Classical Heisenberg spins on the triangular lattice, with J₁ and J₄

The infinite triangular lattice consists of the integer points (x, y), with metric R² = x² + xy + y². Each site has a classical unit vector S in three dimensions, and H = Σ J Sᵢ·Sⱼ, counting each pair once, with couplings labelled by symmetry class.

class | R² | example | pairs per site
1 | 1 | (0,0) to (1,0) | 3
4 | 7 | (0,0) to (2,1) | 6

Bound the ground-state energy per site, E₀, for (J₁, J₄) = (−8, 7), (5, −2), (6, −1) and (5, 1).

Decimal bounds are rounded outwards (lower ones down, upper ones up). The field that saturates the spins is rounded up, and gaps come from the printed bounds.

The Luttinger–Tisza method relaxes |S| = 1 on every site to ⟨|S|²⟩ = 1 on average. The energy is then a quadratic form in Fourier modes, so E₀ ≥ min λ(k), where λ is Λ = ½ Σ J e^(ik·r), summed over the separations r. Here k·r = ux + vy.
Λ = J₁(cos u + cos(u−v) + cos v) + J₄(cos(3u−v) + cos(3u−2v) + cos(2u+v) + cos(2u−3v) + cos(u+2v) + cos(u−3v))

Symmetric points of the zone give:
k₁ = (0°, 0°): 3J₁ + 6J₄
k₂ = (180°, 0°): −J₁ − 2J₄
k₃ = (−120°, 120°): (−3J₁ − 6J₄)/2

For (−8, 7), in terms of each class's mean C = ⟨Sᵢ·Sⱼ⟩, the energy per site is E = −24C₁ + 42C₄ ≥ −66. A squared sum of the spins a, b, c, … of a cluster is never negative, and averaging it over the cluster's symmetry images constrains these means. Brackets give the classes of its pairs. Elaborate squares can do better than simple ones, but are listed only where they match the best bound from λ.
On the 5-site cluster a (0,−1), b (0,0), c (1,0), d (2,0), e (0,1) [ab, bc, be, cd, ce in class 1; ac, de in a further class 2, with R² = 3; ae, bd in a further class 3, with R² = 4; ad in 4], L₁ = ⟨|a − b − c + d + e|²⟩ = 5 − 6C₁ + 2C₄ ≥ 0.
On the equilateral triangle a (3,0), b (0,1), c (1,3) [all pairs in class 4], ⟨|a + b + c|²⟩ = 3 + 6C₄, so L₂ = 1 + 2C₄ ≥ 0. So E + 37 = 4L₁ + 17L₂ ≥ 0.
In floating point, λ = 18, −6, −9 at the symmetric points. A numerical search suggests the line k = (q, 0). Along it, with t = cos q, λ = 56t³ + 28t² − 44t − 22, which is least at t = 0.3716. The least found is −31.6105, at k = (68.2°, 0°). A grid of N steps along each reciprocal period misses at most B(2π/N)²/8, where B sums bounds on Λ's second derivatives in those phases. With B = 424, the grids N = 8, 64, 8192 (refined only where needed, in interval arithmetic) have the least λ = −25.3137, −31.5992, −31.6104, and so prove E₀ ≥ −58.1, −32.12, −31.6105.
Coplanar spins at azimuth k·r on the site at r, with k = (68.2°, 0°), all at polar angle 90° (as whenever none is given), have C = (0.58091, −0.42068) and E ≤ −31.6104. So −31.6105 ≤ E₀ ≤ −31.6104. Relative to the size of the upper bound, the gaps were 109% (bonds), 17% (squares) and 0.00032% (Luttinger–Tisza, all from the grid and rounding). The lower bound used only ⟨|S|²⟩ = 1, so it holds for every mode. The uniform mode has eigenvalue 18, so at magnetization M, E ≥ −31.6105 + 49.6105M², and a field h ≥ 99.23, which adds −hM, saturates the spins.

For (5, −2), E = 15C₁ − 12C₄ ≥ −27.
On a (1,−2), b (0,0), c (1,0), d (2,0), e (0,1) [bc, be, cd, ce in 1; ab, de in 2; ac, bd in 3; ad, ae in 4], L₃ = ⟨|b + c + d + e − a|²⟩ = 5 + 8C₁ − 4C₄ ≥ 0.
On (0,0), (2,1), (1,2) [bc in 1; ab, ac in 4], L₄ = ⟨|b + c − a|²⟩ = 3 + 2C₁ − 4C₄ ≥ 0. So E + 12 = (3/2)L₃ + (3/2)L₄ ≥ 0.
Here λ = 3, −1, −3/2 at the symmetric points. A numerical search suggests the line k = (q, −q). Along it, with t = cos q, λ = −64t⁵ − 32t⁴ + 80t³ + 42t² − 14t − 9, which is least at t = 0.1256. The least found is −9.9473, at k = (82.8°, −82.8°). With B = 132, the grids N = 8, 64, 8192 have the least λ = −9, −9.8969, −9.94729, and so prove E₀ ≥ −19.2, −10.06, −9.9473.
Coplanar spins with k = (82.8°, −82.8°) have C = (−0.239306, 0.529808) and E ≤ −9.9472. So −9.9473 ≤ E₀ ≤ −9.9472. The gaps were 171% (bonds), 21% (squares) and 0.0010% (Luttinger–Tisza, all from the grid and rounding).

For (6, −1), E = 18C₁ − 6C₄ ≥ −24.
On (−3,0), (1,0) [in a further class 8, with R² = 16], ⟨|a − b|²⟩ = 2 − 2C₈, so 1 − C₈ ≥ 0. On a (1,0), b (3,0), c (0,1), d (1,1), e (0,2), f (2,2) [ac, ad, cd, ce, de in 1; ae, bd, bf, df in 2; ab, ef in 3; af, bc, be, cf in 4], ⟨|a − b + 2c + 2d + e − f|²⟩ = 12 + 24C₁ − 12C₄ − 4C₂ − 4C₃, so 3 + 6C₁ − 3C₄ − C₂ − C₃ ≥ 0. On a (0,0), b (4,0), c (1,1), d (2,1), e (1,2), f (0,4) [cd, ce, de in 1; ac, bd, ef in 2; ad, ae, bc, be, cf, df in 4; ab, af, bf in 8], ⟨|3c + 3d + 3e − a − b − f|²⟩ = 30 + 54C₁ − 36C₄ − 18C₂ + 6C₈, so 5 + 9C₁ − 6C₄ − 3C₂ + C₈ ≥ 0. On the centred hexagon a (1,0), b (2,0), c (0,1), d (1,1), e (2,1), f (0,2), g (1,2) [ab, ac, ad, bd, be, cd, cf, de, df, dg, eg, fg in 1; ae, af, bc, bg, cg, ef in 2; ag, bf, ce in 3], ⟨|a + b + c + 2d + e + f + g|²⟩ = 10 + 36C₁ + 12C₂ + 6C₃, so 5 + 18C₁ + 6C₂ + 3C₃ ≥ 0. Adding these four with weights 1, 3, 1 and 1 cancels C₂, C₃ and C₈ and leaves 20 + 45C₁ − 15C₄ ≥ 0, or L₅ = 4 + 9C₁ − 3C₄ ≥ 0. So E + 8 = 2L₅ ≥ 0.
Here λ = 12, −4, −6 at the symmetric points. A numerical search suggests the line k = (2q, q). Along it, with t = cos q, λ = −32t⁵ − 16t⁴ + 40t³ + 28t² − 8, which is least at t = 0. The least found is −8, at k = (180°, 90°).
Coplanar spins with k = (180°, 90°) have C = (−1/3, 1/3) and E = −8. So E₀ = −8. The gaps were 200% (bonds) and 0 (squares).

For (5, 1), E = 15C₁ + 6C₄ ≥ −21.
On (0,0), (1,0), (0,1) [all pairs in class 1], ⟨|a + b + c|²⟩ = 3 + 6C₁, so L₆ = 1 + 2C₁ ≥ 0. So E + 21/2 = 3L₂ + (15/2)L₆ ≥ 0.
Here λ = 21, −7, −21/2 at the symmetric points. The least found is −21/2, at k₃.
Coplanar spins with k = (120°, −120°) have C = (−1/2, −1/2) and E = −21/2. So E₀ = −21/2. The gaps were 100% (bonds) and 0 (squares).